Finite-size gap criteria for a qutrit chain with a matrix-product ground state

On an infinite chain with the states |0⟩, |1⟩, |2⟩, Ω has amplitudes ⋯A(s₁)A(s₂)⋯, where
A(0) = [[2,−1], [0,0]]
A(1) = [[0,0], [1,0]]
A(2) = [[0,2], [0,0]]
In H = Σhᵢ, each h projects 2 adjacent sites on the kernel of their density matrix in Ω. Bound the bulk gap Δ.

All bounds are rounded outwards (lower ones down, upper ones up). The percentage width comes from the printed bounds, as does the percentage after “at least”, which is rounded down.

The entries of A(s₁)A(s₂) give the 2-site states that occur in Ω:
(1,1): 4|00⟩ − |01⟩ + 2|21⟩
(1,2): −2|00⟩ + 4|02⟩
(2,1): 2|10⟩
(2,2): −|10⟩ + 2|12⟩
They span 4 of 9 dimensions. Products of length 2 span all 2×2 matrices and 3 sites have exactly 4 zero-energy states. So on any longer stretch those differ only by their end indices, and Ω is the infinite chain's only one. The range of h is the orthogonal complement, spanned by these orthogonal vectors (squared norms in brackets):
φ₁ = |11⟩ (1)
φ₂ = |20⟩ (1)
φ₃ = |22⟩ (1)
φ₄ = 2|01⟩ + |21⟩ (5); φ₅ = 10|00⟩ + 8|01⟩ + 5|02⟩ − 16|21⟩ (445)

H² is H plus anticommutators, and only those of overlapping terms can be negative. Projectors obey {h₁,h₂} ≥ −c(h₁ + h₂), where c² is the largest eigenvalue x < 1 of h₁h₂. Its distinct blocks with such an x above 0, with the inner products of the unnormalized vectors:
φ₄|0⟩, φ₄|1⟩, φ₄|2⟩, φ₅|0⟩, φ₅|1⟩, φ₅|2⟩ against |0⟩φ₁, |2⟩φ₁, |0⟩φ₂, |0⟩φ₃, |0⟩φ₄, |0⟩φ₅: [[0,0,0,0,0,0], [2,1,0,0,0,0], [0,0,0,0,0,0], [0,0,5,0,0,100], [8,−16,0,0,25,0], [0,0,0,5,0,50]]; (89x − 5)(7921x − 945)(x − 1)² = 0; x = 0.1193
So c ≤ 0.346: H² ≥ (1 − 2c)H gives Δ ≥ 0.308.

Finite-size criteria. Let εₘ be the least nonzero level of m consecutive terms. Here ε₆ ≥ 0.5457, so for weights wⱼ the translates of (Σwⱼhⱼ)² sum to at least ε₆(Σwⱼ)²H/6, by Cauchy–Schwarz. That sum counts the products of terms n apart with weight qₙ = Σwⱼwⱼ₊ₙ. Compared with q₁H², it lacks only products of commuting terms, which are ≥ 0, and h² = h bounds its excess.
Knabe's flat weights: w = (1, 1, 1, 1, 1, 1), q = (6, 5, 4, 3, 2, 1), so 5H² + H ≥ (6²/6)·0.5457H, and Δ ≥ 0.454.
Gosset and Mozgunov's j(m + 1 − j): w = (3, 5, 6, 6, 5, 3), q = (140, 126, 96, 61, 30, 9), so 126H² + 14H ≥ (28²/6)·0.5457H, and Δ ≥ 0.4548.

The transfer map E(X) = ΣA(s)XA(s)ᵀ is [[4,−2,−2,5], [0,0,0,0], [0,0,0,0], [1,0,0,0]] on X₁₁,X₁₂,X₂₁,X₂₂. From (x + 1)x²(x − 5) = 0 its top eigenvalue is λ = 5, with left eigenvector L = [[5,−2], [−2,5]] and right R = diag(5, 1). The next in modulus is −1, so the correlation length is 0.621.

Upper bound. Superpose, with phases zˣ = e^(ikx), the states in which site x has B in place of A, where B(0) = 0, B(1) = 3e₂₁, B(2) = e₁₁ in matrix units eᵢⱼ. A term of H feels only the copies with B under it, and each φ with N ≠ 0 contributes:
φ | N = ⟨φ|BA + zAB⟩ | tr(N†LNR)/‖φ‖²
φ₂ | 2e₁₁ − e₁₂ | 105
φ₃ | 2e₁₂ | 20
φ₅ | −110ze₁₁ | 60500/89
The sum 71625/89, over λ²tr(LR) = 750, is the energy per site: 191/178 at k = π. Less their component 1/2 along Ω, copies 0,1,2,3 sites apart overlap by 17/12, −1/4, 1/20, −1/100, and the Fourier sum of all overlaps is the squared norm per site, 49/24. So Δ ≤ 0.526. The single mode Σₓe^(ikx)(Oₓ − ⟨O⟩)Ω with O = |1⟩⟨1| and k = π gives 256/445. Optimizing B on 1, 2, 3, 4, 5 sites (8, 24, 72, 216, 648 parameters, 2 s) gives Δ ≤ 0.5252, 0.518788, 0.518767, 0.518766, 0.518766 at k = π.

The lower bounds from each length follow. A semidefinite program also finds a γ for which H² − γH splits into positive m-term pieces and positive distant products, so Δ ≥ γ.
m | largest matrix | εₘ ≥ | Knabe | Gosset–Mozgunov | unknowns in the program | γ | seconds
2 | 12 | 0.6545 | 0.309 | 0.309 | 6 | 0.403 | 0.04
3 | 36 | 0.5962 | 0.3943 | 0.411 | 75 | 0.5140 | 0.09
4 | 108 | 0.5697 | 0.426 | 0.440 | 767 | 0.518758 | 0.7
5 | 324 | 0.5549 | 0.443 | 0.450 | – | not run | 0.08
6 | 972 | 0.5457 | 0.454 | 0.4548 | – | not run | 1

So 0.518758 ≤ Δ ≤ 0.518766, a width of 0.0015% of the upper bound. The level ε₆ exceeds Δ by at least 5.1%.

Multiplying A(1) by t and rebuilding h gives these brackets, from γ on 4 terms and B on 4 sites:
t | correlation length | Δ
1/3 | 0.292 | 0.872 to 0.873
1/2 | 0.372 | 0.786 to 0.787
1 | 0.621 | 0.518 to 0.519
2 | 1.15 | 0.188 to 0.189
3 | 1.70 | 0.0719 to 0.0725